Classical spins with off-diagonal terms on the square lattice, with J₁ and Γ₂

The infinite square lattice consists of the integer points (x, y), with metric R² = x² + y². Each site has a classical unit vector S in three dimensions, and each pair of class 1 has the energy J₁ S·S′ and each pair of class 2 has the energy −Γ₂ n_αn_β(S_αS′_β + S_βS′_α). For the separation (x, y) from S to S′, n is the shortest integer vector along (x, y, 0), and α, β are the axes on which n is not zero.

class | R² | example | pairs per site
1 | 1 | (0,0) to (1,0) | 2
2 | 2 | (0,0) to (1,1) | 2

Bound the ground-state energy per site, E₀, for (J₁, Γ₂) = (−1, −1), (−3, 2), (1, 1) and (−3, 1).

Decimal bounds are rounded outwards (lower ones down, upper ones up). Gaps come from the printed bounds.

The Luttinger–Tisza method relaxes |S| = 1 on every site to ⟨|S|²⟩ = 1 on average. The energy is then a quadratic form in Fourier modes, so E₀ ≥ min λ(k), where λ is the lowest eigenvalue of Λ = ½ Σ M e^(ik·r), summed over the separations r, with M the matrix of a bond S·MS′. Here k·r = ux + vy. The nonzero upper entries are
Λ(x,x) = Λ(y,y) = Λ(z,z) = J₁(cos u + cos v)
Λ(x,y) = 2Γ₂ sin u sin v

Symmetric points of the zone, with some exact eigenvalues, are:
k₁ = (0°, 0°): 2J₁ (×3)
k₂ = (180°, 0°): 0 (×3)
k₃ = (180°, 180°): −2J₁ (×3)

For (−1, −1), the largest singular value of M is 1 in class 1 and 1 in class 2, so term by term E₀ ≥ −2·1 − 2·1 = −4.
In floating point, λ = −2, 0, 2 at the symmetric points. The least found is −5/2, at k = (60°, 60°). A grid of N steps along each reciprocal period misses at most B(2π/N)²/8, where B sums bounds on Λ's second derivatives in those phases. With B = 6, the grids N = 8, 64, 8192 (refined only where needed, in interval arithmetic) have the least λ = −2.4142, −2.49836, −5/2, and so prove E₀ ≥ −2.88, −2.5056, −2.5001. The eigenvector there is linearly polarized.
Noncoplanar spins, optimized in the 18-site cell with periods (3,3), (3,−3) (directions not listed), have energies per site, coupling by coupling, of (−0.8769, −1.3887) and E ≤ −2.2656. So −2.5001 ≤ E₀ ≤ −2.2656. Relative to the size of the upper bound, the gaps were 77% (terms) and 10% (Luttinger–Tisza).

For (−3, 2), the largest singular value of M is 3 in class 1 and 2 in class 2, so term by term E₀ ≥ −2·3 − 2·2 = −10.
Here λ = −6, 0, 6 at the symmetric points. The least found is −25/4, at k = (41.4°, 41.4°). With B = 14, the grids N = 8, 64, 8192 have the least λ = −6.2426, −6.2479, −25/4, and so prove E₀ ≥ −7.4, −6.265, −6.2501. The eigenvector there is linearly polarized.
Noncoplanar spins, optimized in the 32-site cell with periods (4,4), (4,−4) (directions not listed), have energies (−5.50088, −0.53356) and E ≤ −6.0344. So −6.2501 ≤ E₀ ≤ −6.0344. The gaps were 66% (terms) and 3.6% (Luttinger–Tisza).

For (1, 1), the largest singular value of M is 1 in class 1 and 1 in class 2, so term by term E₀ ≥ −2·1 − 2·1 = −4.
Here λ = 2, 0, −2 at the symmetric points. The least found is −5/2, at k = (120°, 120°). With B = 6, the grids N = 8, 64, 8192 have the least λ = −2.4142, −2.49836, −5/2, and so prove E₀ ≥ −2.88, −2.5056, −2.5001. The eigenvector there is linearly polarized.
Coplanar spins, optimized in the 9-site cell with periods (3,0), (0,3) (directions not listed), have energies (−0.8765, −1.3891) and E ≤ −2.2656. So −2.5001 ≤ E₀ ≤ −2.2656. The gaps were 77% (terms) and 10% (Luttinger–Tisza).

For (−3, 1), the largest singular value of M is 3 in class 1 and 1 in class 2, so term by term E₀ ≥ −2·3 − 2·1 = −8.
Here λ = −6, 0, 6 at the symmetric points. The least found is −6, at k₁. With B = 10, the grids N = 8, 64, 8192 each have the least λ = −6, and so prove E₀ ≥ −6.78, −6.013, −6.0001.
Parallel spins along (1,0,0) have energies (−6, 0) and E = −6. So −6.0001 ≤ E₀ ≤ −6. The gaps were 33% (terms) and 0.0017% (Luttinger–Tisza, all from the grid and rounding).